Adsorbed layer on the honeycomb lattice, with a hard core, V₇ and V₈

The infinite honeycomb lattice consists of the integer points (x, y) with x − y not divisible by 3, with metric R² = x² + xy + y². Each site has an occupation n = 0 or 1, and H = Σ V nᵢnⱼ, counting each pair once, with couplings labelled by symmetry class. No two particles may form a pair of class 1, 2, 3, 4 or 5. The particles model adatoms on the threefold hollows of a close-packed layer, ignoring any lower symmetry of the substrate.

class | R² | example | pairs per site
1 | 1 | (1,0) to (0,1) | 3/2
2 | 3 | (2,0) to (0,1) | 3
3 | 4 | (−1,0) to (1,0) | 3/2
4 | 7 | (−2,0) to (0,1) | 3
5 | 9 | (−2,0) to (1,0) | 3
7 | 13 | (4,0) to (0,1) | 3
8 | 16 | (−2,0) to (2,0) | 3/2

Bound the least energy per site E₀ at each coverage θ from 0 to close packing, for (V₇, V₈) = (−3, 2) and (−4, −3).

With spatial averages θ = ⟨n⟩ and P = ⟨nᵢnⱼ⟩, the energy per site is E = 3V₇P₇ + (3/2)V₈P₈. An inequality that holds in every state of a small cluster can be averaged over all the cluster's symmetry images. That makes it a linear constraint on these moments in any configuration, periodic or not. Below, a, b, c, … are the values on a cluster's sites, in order, and brackets give the classes of their pairs. Coexisting domains of two structures attain the chord between their points (θ, E). Kanamori's method proves a chord to be E₀ by writing E minus the chord as a sum of nonnegative terms.

For (−3, 2), E = −9P₇ + 3P₈. A search of periodic cells suggests these structures, with moments (θ, P₇, P₈):
I: the empty lattice; (0, 0, 0); E = 0
II: particles only where 2x + 7y ≡ 1, 14 mod 36 (24-site cell); (1/12, 1/24, 0); E = −3/8
III: particles only at (1,−3), (−7,0), (4,0), (0,1), (2,4), (1,8), with periods (5,5), (9,−9) (60-site cell); (1/10, 1/30, 0); E = −3/10
IV: particles only at (1,0), with periods (2,2), (−2,4) (8-site 2×2 cell); (1/8, 0, 0); E = 0

On the triangle a (1,−1), b (4,0), c (0,1) [ac excluded; ab, bc in class 7], the integer N = a−b+c has ⟨N⟩ = θ and ⟨N²⟩ = 3θ − 4P₇, so N(N−1) ≥ 0 gives L₁ = θ − 2P₇ ≥ 0.
Chord I–II is exact, as E + (9/2)θ = (9/2)L₁ + 3P₈ ≥ 0.
On the 4-site cluster a (1,−1), b (4,0), c (0,1), d (0,2) [ac, ad, cd excluded; bd in a further class 6, with R² = 12; ab, bc in 7], N = a−b+c+d has ⟨N⟩ = 2θ and ⟨N²⟩ = 4θ − 4P₇ − 2P₆, so N(N−1) ≥ 0 gives θ − 2P₇ − P₆ ≥ 0. On a (0,−2), b (2,−2), c (0,−1), d (1,−1), e (−2,0), f (−1,0), g (1,0), k (2,0), l (−1,1), m (0,1), o (−2,2), p (0,2) [57 pairs excluded; ak, ao, be, bp, ep, ko in 6; ap, bo, ek in 8], N = a+b+c+d+e+f+g+k+l+m+o+p has ⟨N⟩ = 12θ and ⟨N²⟩ = 12θ + 6P₈ + 12P₆, so (N−1)(N−2) ≥ 0 gives 1 − 12θ + 3P₈ + 6P₆ ≥ 0. Adding these two with weights 6 and 1 cancels P₆ and leaves L₂ = 1 − 6θ − 12P₇ + 3P₈ ≥ 0.
Chord II–III is exact, as E − ((9/2)θ − 3/4) = (3/4)L₂ + (3/4)P₈ ≥ 0.
On a (2,−2), b (0,−1), c (1,−1), d (−1,0), e (1,0), f (2,0), g (−1,1), k (0,1), l (2,1), m (−2,2), o (0,2), add these lines, whose means follow the arrows:
  2l − (a + b + c + d + e + f + g + k + m + o) → −8θ
  −2(dl + lm) → −4P₇
  am → P₈
  ao + fm − 2bl → 0, in class 6
Over 18 allowed states the least sum is −1, so L₃ = 1 − 8θ − 4P₇ + P₈ ≥ 0.
Chord III–IV is not proved: E − (12θ − 19/12) = (1/3)L₂ + (5/4)L₃ + (3/4)P₈ ≥ 0 falls 1/12 short, at moments (1/9, 1/36, 0) for which no structure was found.
On a (0,−1), b (1,−1), c (−1,0), d (1,0), e (2,0), f (−1,1), g (0,1), k (0,2) [all pairs excluded], only one particle fits, so L₄ = 1 − 8θ ≥ 0.
Also 1/8 − θ = (1/8)L₄, so IV is close-packed.

So at chemical potential μ the ground state has θ = 1/12 for −9/2 < μ < 9/2. This leaves out the structures next to an unproved chord. A linear program at fixed θ also bounds E₀, starting from the range that the one-site moment leaves each term alone (Fréchet's inequalities). The table gives its bound at the θ of II, III and IV as larger clusters are admitted, and the worst gap there, relative to |E| = 3/8 of II.

θ | 1/12 | 1/10 | 1/8 | gap
each term alone (Fréchet) | −3/4 | −9/10 | −9/8 | 300%
plus L on ≤ 3 sites | −3/8 | −9/20 | −9/16 | 150%
plus L on ≤ 8 sites | −3/8 | −9/20 | −9/16 | 150%
plus L on ≤ 11 sites | −3/8 | −9/20 | 0 | 40%
plus L on ≤ 12 sites | −3/8 | −3/10 | 0 | 0

For (−4, −3), E = −12P₇ − (9/2)P₈. The candidates are:
I: θ = 0, E = 0
II: θ = 1/12, E = −1/2
V: particles only where 4x − y ≡ 1, 17 mod 33 (22-site cell); (1/11, 1/33, 1/33); E = −1/2
VI: particles only at (−1,−2), (4,0), (0,1), (−4,3), (2,4), (−2,5), with periods (−6,9), (7,4) (58-site cell); (3/29, 5/174, 1/87); E = −23/58
IV: θ = 1/8, E = 0

On a (4,−3), b (0,−2), c (2,−2), d (0,−1), e (1,−1), f (3,−1), g (−1,0), k (2,0), l (−1,1), m (2,1), o (3,1), p (0,2), r (1,2), add:
  b + o → 2θ
  −(ab + ao + bf + co) → −4P₇
  −(bp + lo) → −2P₈
  ad + am − (bk + eo) → 0, in class 6
  ag + ar − (bm + do) → 0, in a further class 9, with R² = 19
  al + ap − (br + go) → 0, in a further class 10, with R² = 21
Over 52 allowed states the least sum is 0, so L₅ = θ − 2P₇ − P₈ ≥ 0.
Chord I–II is exact, as E + 6θ = 6L₅ + (3/2)P₈ ≥ 0.
On a (2,−2), b (3,−2), c (0,−1), d (1,−1), e (3,−1), f (4,−1), g (−1,0), k (1,0), l (2,0), m (4,0), o (−1,1), p (0,1), r (2,1), s (3,1), t (−2,2), u (0,2), v (1,2), w (3,2), β (−1,3), γ (1,3), add:
  8(a + b) + g + m − 3(d + e + k + l + o + p + r + s + u + v + β + γ) → −18θ
  −(dm + eg + gr + mp) − 8(as + av + bo + bu) → −36P₇
  3(dγ + eβ + os) − 2cf − 8(at + bw) → −9P₈
  3(ds + dβ + eo + eγ + oγ + sβ) − (gv + mu) − 8(au + bv) → 0, in class 6
  8(ow + st) + 2(cγ + fβ) − (cm + fg + gs + mo) − 8(aw + bt) → 0, in class 10
  5tw − 5gm → 0, in a further class 11, with R² = 25
Over 115 allowed states the least sum is −3, so L₆ = 1 − 6θ − 12P₇ − 3P₈ ≥ 0.
Chord II–V is exact, as E + 1/2 = 3L₅ + (1/2)L₆ ≥ 0.
On the sites of L₆, add:
  3(a + b) + g + m − (t + w) − 2(d + e + k + l + o + p + r + s + u + v) → −14θ
  pw + rt − (dm + eg + gr + mp + tγ + wβ) − 3(as + av + bo + bu) → −16P₇
  2os − 2cf − 4(at + bw) → −8P₈
  2(ds + eo) + dβ + eγ + kw + lt − (gv + mu) − 3(au + bv) → 0, in class 6
  dw + et − (gγ + mβ) → 0, in class 9
  5(ow + st) + aγ + bβ − (gs + mo) − 2(cm + fg) − 3(aw + bt) → 0, in class 10
  4tw − 4gm → 0, in class 11
Over 115 allowed states the least sum is −2, so L₇ = 1 − 7θ − 8P₇ − 4P₈ ≥ 0.
Chord V–VI is exact, as E − ((33/4)θ − 5/4) = (1/2)L₆ + (3/4)L₇ ≥ 0.
On a (2,−2), b (0,−1), c (1,−1), d (3,−1), e (−2,0), f (−1,0), g (1,0), k (2,0), l (−1,1), m (0,1), o (2,1), p (−2,2), r (0,2), s (1,2), t (−2,3), u (−1,3), add:
  7u + 2t − 3(b + c + f + g + k + l + m + o + p + r + s) → −24θ
  3(bs + fo + op) − 2(ct + kt) − 7bu − 10eu → −12P₇
  −10du → −10P₈
  3(bo + fs + kp) − 2bt − 7cu → 0, in class 6
  10de − 5(at + dt) → 0, in class 10
Over 51 allowed states the least sum is −3, so L₈ = 3 − 24θ − 12P₇ − 10P₈ ≥ 0.
Chord VI–IV is not proved: E − ((92/5)θ − 107/45) = (14/45)L₆ + (31/45)L₈ + (299/90)P₈ ≥ 0 falls 7/90 short, at moments (1/9, 1/36, 0) for which no structure was found.
So θ = 1/12 for −6 < μ < 0 and θ = 1/11 for 0 < μ < 33/4. This leaves out the structures next to an unproved chord. At θ = 1/12 the linear program's bound, with Fréchet's inequalities always kept, drops from −1/2 to −9/16 without L₅. No other single L matters there.

The searches whose results were kept took 2 s.